²²Na in the d5/2–s1/2 shell model with a surface delta force, spin 2

²²Na is modelled as three protons and three neutrons outside an inert ¹⁶O core, in the finite basis of the orbits 0d5/2 and 1s1/2 at ε = 0 and 0.9 MeV. They interact only through the surface delta force −4πA δ(Ω₁₂), with all radial integrals set to 1 and A = 0.5 MeV for pairs of isospin 0 and 0.7 MeV for isospin 1. Bound E, the lowest of the 66 levels with spin I = 2.

Bounds are rounded outwards (lower ones down, upper ones up). Gaps come from the printed numbers, and each set of other percentages is rounded to sum to 100%.

Diagonal elements of the interaction V, in MeV:
d5/2–d5/2, J = 0…5: −2.10, −0.81, −0.48, −0.46, −0.20, −0.71
d5/2–s1/2, J = 2, 3: −0.40, −1.00 (T = 0) and −0.84, 0 (T = 1)
s1/2–s1/2, J = 0, 1: −0.70, −0.50
Between J = 0 pairs in d5/2, s1/2, V ≈ [−2.10, −1.21; −1.21, −0.70].

Average over all determinants of protons (d5/2)³, neutrons (d5/2)³. Pair counts times means of the unrounded V, isospin 0 then 1, are 5.25·(−0.643) + 9.75·(−0.420) for d5/2–d5/2. With Σε = 0, this centroid, taken without regard to spin, is −7.47.

H is the sum over 15 pairs of V + (ε₁ + ε₂)/5, whose lowest eigenvalues, with their (J, T), are at least −2.719 (0, 1), −1.327 (3, 0), −1.212 (2, 1) and −1.159 (1, 0). So E ≥ 15·(−2.719) ≥ −40.79. By Yang's bound one pair state holds at most 6·12/(2·16) = 9/4 pairs, so filling the multiplets gives E ≥ (27/4)·(−2.719) + (33/4)·(−1.327) ≥ −29.31.

Minimizing ⟨H⟩ over two-body density matrices that obey necessary conditions gives a lower bound. Coupled to good angular momentum, the matrix has 16 entries, with ⟨I²⟩ = 6 (which fixes the spin only on average). D, Q and G require ⟨O†O⟩ ≥ 0 for O = aa, a†a† and a†a, and T1 and T2 require ⟨O†O + OO†⟩ ≥ 0 for a†a†a† and a†a†a, in blocks labelled by the rank and isospin of O. Where a row's optimum clearly violates a block not yet imposed, one is named.
conditions | blocks, largest size | E ≥ | gap | violated eigenvalue | time
D | 8, 2 | −28.38 | 317% | G(1, 0): −1.3 | 10 ms
DQ | 16, 2 | −28.38 | 317% | G(1, 0): −1.3 | 30 ms
DG | 20, 3 | −16.80 | 86% | T2(3/2, 3/2): −0.15 | 20 ms
DQG | 28, 3 | −16.80 | 86% | T2(3/2, 3/2): −0.15 | 40 ms
+T1 | 40, 6 | −16.51 | 80% | T2(3/2, 1/2): −0.13 | 70 ms
+T2 | 55, 18 | −14.58 | 42% | – | 0.1 s
From above, diagonalization (324 states, 30 ms) gives −12.49. So −14.58 ≤ E ≤ −12.49 MeV, with the lower bound from the +T2 row, whose own certificate isn't printed. Gaps to that upper bound are shares of 5.02 MeV, the trial state's gain below the centroid.

In the trial state, the DQG certificate's squares make up its gap of 4.31 MeV (G 89%, D 11%). Of its 12 G blocks, these matter most. Listed, from unrounded values, are the lowest eigenvalue at the DQ optimum, the MeV lost if the block is dropped, its squares' value in the trial state, and the main transitions in its leading square.
block | eigenvalue | loss | value | transitions
(0, 1) | −0.25 | 2.9 | 1.08 | 72% d5/2→d5/2, 28% s1/2→s1/2
(3, 0) | −0.90 | 1.5 | 0.95 | 46% s1/2→d5/2, 29% d5/2→s1/2, 25% d5/2→d5/2
(3, 1) | −0.07 | 0.66 | 0.85 | 42% d5/2→d5/2, 36% s1/2→d5/2, 22% d5/2→s1/2
(1, 0) | −1.26 | 0.41 | 0.27 | 72% d5/2→d5/2, 28% s1/2→s1/2
(1, 1) | −0.64 | 0.25 | 0.54 | 57% d5/2→d5/2, 43% s1/2→s1/2
(5, 0) | −0.60 | 0.021 | 0.13 | 100% d5/2→d5/2

The orbits' occupations (uncertified), and the number of pairs in the fullest J = 0 isotriplet:
optimum | d5/2 | s1/2 | pairs
DQ | 4.74 | 1.26 | 9.14
DQG | 4.84 | 1.16 | 2.89
+T1 | 4.97 | 1.03 | 2.93
+T2 | 5.23 | 0.77 | 2.46
diagonalization | 4.99 | 1.01 | 1.44

The lowest level of each of these spins, with the same H, has these two lower bounds and upper bound:
I | DQG | +T2 | E ≤
0 | −17.03 | −14.89 | −13.51
1 | −16.96 | −14.87 | −12.25
2 | −16.80 | −14.58 | −12.49
3 | −16.53 | −14.12 | −12.16
4 | −16.10 | −13.48 | −11.63
5 | −15.51 | −12.67 | −11.28
6 | −14.75 | −11.66 | −9.93
These figures can't order I = 1, 2 or 3 against I = 0. Above the I = 0 level, I = 4 lies at 0.03 to 3.26, I = 5 lies at 0.84 to 3.61 and I = 6 lies at 1.85 to 4.96 MeV. A mixture of the I = 0 and 5 trial states has the same ⟨I²⟩ as I = 2 and an energy of at most −13.06, so no further positivity condition could lift that spin's bound above that energy.